Casimir bounds for Cu₆Ni₆ as a 12-site fragment of the body-centred cubic lattice

Sites 1, 2, 9, 10, 11, 12 are Cu²⁺ (s = 1/2); sites 3…8 are Ni²⁺ (s = 1). H = Σ J Sᵢ·Sⱼ over 16 bonds (model values, cm⁻¹):
J = 20 on 1–3, 1–4, 2–3, 2–4, 5–9, 5–10, 6–9, 6–10, 7–11, 7–12, 8–11, 8–12
J = 8 on 3–5, 3–6, 4–7, 4–8
Bound E₀, the lowest of its 46,656 energies, by splitting H into solvable pieces.

Bounds are rounded outwards (lower ones down, upper ones up). Gaps, the slack and its shares come from the printed numbers.

If H is a sum of pieces, E₀ is at least the sum of their lowest eigenvalues. S(A) sums the spins on the sites A, so S(A)² = Σ s(s+1) + 2Σ Sᵢ·Sⱼ. Two such spins of sizes a and b, coupled to c (written a ⊗ b → c), have S(A)·S(B) = [c(c+1) − a(a+1) − b(b+1)]/2. Images are under the 64 symmetries generated by (1 2), (11 12), (7 8), (9 10), (5 6) and (3 4)(5 7)(6 8)(9 11)(10 12).

Minimizing each bond, E₀ ≥ −12×20×(1/2)×(1 + 1) − 4×8×1×(1 + 1) = −304. That would need S₃·S(1,2,5,6) = −2×1 − 2×2 = −6, below its minimum −4.

A star is a site with some of its neighbours. A linear program shares the couplings among stars:
  8 S₃·S(1,2,5,6) ≥ −8×1×(3 + 1) = −32; likewise S₄·S(1,2,7,8)
  12 S₁·S(3,4) ≥ −12×(1/2)×(2 + 1) = −18; likewise S₂·S(3,4)
  20 S₉·S(5,6) ≥ −20×(1/2)×(2 + 1) = −30; likewise S₁₀·S(5,6), S₁₁·S(7,8) and S₁₂·S(7,8)
Pairs in several pieces get their full J: 12 + 8 = 20 on 1–3 (and pairs equivalent by symmetry). So E₀ ≥ −2×32 − 2×18 − 4×30 = −220. Bicliques such as S(5,6)·S(3,9,10) gain nothing.

Any state's mean energy bounds E₀ from above. A collinear state with 3, 4, 9, 10, 11, 12 down satisfies every bond and gives −12×10 − 4×8 = −152. In a coupled state Sᵢ acts as gᵢS(A) (projection theorem), with g = 1 at first. Joining A to B adds the energy K times the product S(A)·S(B), where K = Σ J gᵢgⱼ over the bonds between them:
  Align S(1,2) to 1: g = 1/2.
  Align S(5,6) to 2: g = 1/2.
  Align S(7,8) to 2: g = 1/2.
  Align S(9,10) to 1: g = 1/2.
  Align S(11,12) to 1: g = 1/2.
  S(7,8) with S(11,12), 2 ⊗ 1 → 1: product (2 − 6 − 2)/2 = −3, K = 4×20×(1/2)×(1/2) = 20, energy −60; g scales by (6 − 3)/2 = 3/2 and −1/2.
  S(1,2) with S(7,8,11,12), 1 ⊗ 1 → 2: product (6 − 2 − 2)/2 = 1, K = 0, energy 0; g scales by 1/2 and 1/2.
  S(1,2,7,8,11,12) with S₄, 2 ⊗ 1 → 1: product (2 − 6 − 2)/2 = −3, K = 2×20×(1/4) + 2×8×(3/8) = 16, energy −48; g scales by (6 − 3)/2 = 3/2 and −1/2.
  S(5,6) with S(9,10), 2 ⊗ 1 → 1: product (2 − 6 − 2)/2 = −3, K = 4×20×(1/2)×(1/2) = 20, energy −60; g scales by (6 − 3)/2 = 3/2 and −1/2.
  S(1,2,4,7,8,11,12) with S(5,6,9,10), 1 ⊗ 1 → 2: product (6 − 2 − 2)/2 = 1, K = 0, energy 0; g scales by 1/2 and 1/2.
  S(1,2,4…12) with S₃, 2 ⊗ 1 → 1: product (2 − 6 − 2)/2 = −3, K = 2×20×(3/16) + 2×8×(3/8) = 13.5, energy −40.5.
So E₀ ≤ −2×60 − 48 − 40.5 = −208.5, with S = 1.

method | certified E₀ | relative gap to −212.73
16 bonds | ≥ −304.00 | 43%
+ 44 stars | ≥ −220.00 | 3.4%
+ 9 bicliques | ≥ −220.00 | 3.4%
+ mixtures of S(A)², S(B)², S(A)·S(B) on pairs, ≤ 6 connected sites, stars or bicliques (<0.1 s) | ≥ −220.00 | 3.4%
SDP, ⟨O†O⟩ ≥ 0 for O linear in the spins (15 moments, <0.1 s) | ≥ −357.94 | 68%
SDP, O quadratic (212 moments, 0.3 s) | ≥ −213.58 | 0.40%
collinear | ≤ −152.00 | 29%
coupled | ≤ −208.50 | 2.0%
matrix-product state (18 multiplets kept, S = 1, 0.7 s) | ≤ −212.73 | 0

Uncertified ⟨Sᵢ·Sⱼ⟩, averaged over images, in the matrix-product state (coupled state in brackets): −0.708 (−0.656) on 1–3, −1.142 (−1.125) on 3–5, −0.747 (−0.750) on 5–9. The last split's slack, −212.73 + 220 = 7.27, divides among its pieces by how far their means in that state (from unrounded correlations) exceed their minima:
piece | mean | minimum | share with images
8 S₃·S(1,2,5,6) | −29.6 | −32 | 66%
12 S₁·S(3,4) | −17.00 | −18 | 28%
20 S₉·S(5,6) | −29.88 | −30 | 7%
Rounding makes the shares total 101%.